Counting the levels of a Coulomb-plus-two-thirds-power potential for bottomonium

In the continuum in three dimensions, H = −0.2∇² + V(r), in GeV and GeV⁻¹, for two quarks of mass 5, with V(r) = −0.4/r + 0.4r^(2/3). For E = 1.6, 1.4 and 1, limit the number N(ℓ) of levels below E with angular momentum ℓ, and the total Σ(2ℓ + 1)N(ℓ).

Limits and their constants are rounded outwards to the digits shown (lower ones down, upper ones up), before being turned into whole counts. The tables' limits and the percentages come from the printed numbers.

In t = ln r, N(ℓ) counts the levels of −d²/dt² − q below −λ², where λ = ℓ + ½ and q = r²(E − V)/0.2. At E = 1.6, q = 2r + 8r² − 2r^(8/3), which peaks at r ≈ 5.4 and vanishes at 8.36. As q ≤ 64.58 ≤ 8.5², only ℓ ≤ 7 can count (Hardy). Each nodal interval needs its own share of ∫q₊^p dt, where q₊ = max(q, 0) (Bargmann for p = 1, otherwise Glaser–Martin–Grosse–Thirring):
∫q₊ dt ≈ 80.366, times 1/2, gives N ≤ 40.19/λ
∫q₊² dt ≈ 3465.5, times 3/16, gives N ≤ 649.8/λ³
∫q₊⁴ dt ≈ 9948300, times 945/8192, gives N ≤ 1148000/λ⁷
∫√q₊ dt ≈ 16.088, times 2/π, gives N ≤ 10.25, as V is monotonic (Calogero–Cohn)
Solvable wells in t, with y ∝ r^b, give both limits. Morse's c + A(2y − y²) has ⌈(√A − √(λ² − c))/|b| − ½⌉ levels. Pöschl and Teller's c + Ay/(1 + y)² has ⌈(√(A + b²/4) − 2√(λ² − c))/b − ½⌉ levels. A negative count means none. Interval arithmetic proves:
(a) Aimed at ℓ = 5, y = (r/5.4)^(3/2) allows q ≥ −11.52 + 76(2y − y²), so N ≥ ⌈5.311 − 2√(λ² + 11.52)/3⌉.
(b) Aimed at ℓ = 0, y = (r/5.1)^(3/2) allows q ≥ −2.6 + 60(2y − y²), so N ≥ ⌈4.663 − 2√(λ² + 2.6)/3⌉.
(c) Aimed at ℓ = 5, y = (r/4.9)⁴ allows q ≤ 20.13 + 200y/(1 + y)², so N ≤ ⌈3.071 − √(λ² − 20.13)/2⌉ for λ² > 20.13.
(d) Aimed at ℓ = 0, y = (r/5.4)^(5/4) allows q ≤ 0.01 + 66(2y − y²), so N ≤ ⌈5.9993 − 4√(λ² − 0.01)/5⌉.
The table has the three integral limits that depend on λ, which are to be rounded down, and the lettered ones, which are to be rounded up. Then come the range that all the limits prove, Calogero and Cohn's included, and the true N from a validated node count.
ℓ | p=1 | p=2 | p=4 | (a) | (b) | (c) | (d) | proved | N
0 | 80.4 | 5200 | 147000000 | 3.02 | 3.53 | none | 5.61 | 4–6 | 5
1 | 26.8 | 193 | 67200 | 2.83 | 3.19 | none | 4.81 | 4–5 | 4
2 | 16.1 | 41.6 | 1890 | 2.50 | 2.67 | none | 4.01 | 3–5 | 3
3 | 11.5 | 15.2 | 179 | 2.06 | 2.09 | none | 3.21 | 3–4 | 3
4 | 8.94 | 7.14 | 30.8 | 1.55 | 1.47 | 2.90 | 2.41 | 2–3 | 2
5 | 7.31 | 3.91 | 7.55 | 1.002 | 0.84 | 1.49 | 1.61 | 2 | 2
6 | 6.19 | 2.37 | 2.35 | 0.42 | 0.19 | 0.72 | 0.80 | 1 | 1
7 | 5.36 | 1.55 | 0.87 | −0.18 | −0.46 | 0.07 | −0.0001 | 0 | 0
The total, 106, is bracketed by 4 + 12 + 15 + 21 + 18 + 22 + 13 = 105 and 6 + 15 + 25 + 28 + 27 + 22 + 13 = 136. For ℓ ≤ 7, Bargmann alone allows 617, and all the integrals 282. Numerically, as λ rises from ½, N drops at λ ≈ 0.79, 2.39, 4.02, 5.64 and 7.24. These have Σλ ≈ 20.08 and Σλ³ ≈ 638.0, which are 50% and 98% of their Lieb–Thirring limits, 40.19 and 649.8.

At E = 1.4, q = 2r + 7r² − 2r^(8/3), which peaks at r ≈ 4.5 and vanishes at 6.96. As q ≤ 40.37 ≤ 6.5², only ℓ ≤ 5 can count. The integrals are about 51.026, 1370.1, 1534800 and 13.019, so N ≤ 25.52/λ, 256.9/λ³, 177100/λ⁷ and 8.29.
(a) Aimed at ℓ = 4, y = (r/4.5)^(3/2) allows q ≥ −7.84 + 48(2y − y²), so N ≥ ⌈4.118 − 2√(λ² + 7.84)/3⌉.
(b) Aimed at ℓ = 0, y = (r/4.2)^(3/2) allows q ≥ −0.93 + 36(2y − y²), so N ≥ ⌈3.500 − 2√(λ² + 0.93)/3⌉.
(c) Aimed at ℓ = 4, y = (r/4.1)⁴ allows q ≤ 13.43 + 120y/(1 + y)², so N ≤ ⌈2.284 − √(λ² − 13.43)/2⌉ for λ² > 13.43.
(d) Aimed at ℓ = 0, y = (r/4.5)^(5/4) allows q ≤ 0.01 + 41(2y − y²), so N ≤ ⌈4.623 − 4√(λ² − 0.01)/5⌉.
ℓ | p=1 | p=2 | p=4 | (a) | (b) | (c) | (d) | proved | N
0 | 51.1 | 2060 | 22700000 | 2.22 | 2.77 | none | 4.24 | 3–5 | 4
1 | 17.1 | 76.2 | 10400 | 2.0003 | 2.31 | none | 3.43 | 3–4 | 3
2 | 10.3 | 16.5 | 291 | 1.61 | 1.71 | none | 2.63 | 2–3 | 2
3 | 7.30 | 5.992 | 27.6 | 1.12 | 1.07 | none | 1.83 | 2 | 2
4 | 5.68 | 2.82 | 4.74 | 0.58 | 0.43 | 0.98 | 1.03 | 1 | 1
5 | 4.64 | 1.55 | 1.17 | 0.003 | −0.23 | 0.24 | 0.23 | 1 | 1
The total, 57, is bracketed by 3 + 9 + 10 + 14 + 9 + 11 = 56 and 5 + 12 + 15 + 14 + 9 + 11 = 66.

At E = 1, q = 2r + 5r² − 2r^(8/3), which peaks at r ≈ 2.8 and vanishes at 4.49. As q ≤ 13.66 ≤ 4.5², only ℓ ≤ 3 can count. The integrals are about 18.229, 163.70, 20887 and 8.1253, so N ≤ 9.115/λ, 30.70/λ³, 2410/λ⁷ and 5.18.
(a) Aimed at ℓ = 0, y = (r/2.8)^(3/2) allows q ≥ 13(2y − y²), so N ≥ ⌈1.903 − 2λ/3⌉.
(b) Aimed at ℓ = 0, y = (r/2.7)^(5/4) allows q ≤ 0.01 + 14(2y − y²), so N ≤ ⌈2.494 − 4√(λ² − 0.01)/5⌉.
ℓ | p=1 | p=2 | p=4 | (a) | (b) | proved | N
0 | 18.3 | 246 | 309000 | 1.56 | 2.11 | 2–3 | 2
1 | 6.08 | 9.10 | 142 | 0.90 | 1.30 | 1–2 | 1
2 | 3.65 | 1.97 | 3.95 | 0.23 | 0.50 | 1 | 1
3 | 2.61 | 0.72 | 0.38 | −0.44 | −0.30 | 0 | 0
The total, 10, is bracketed by 2 + 3 + 5 = 10 and 3 + 6 + 5 = 14.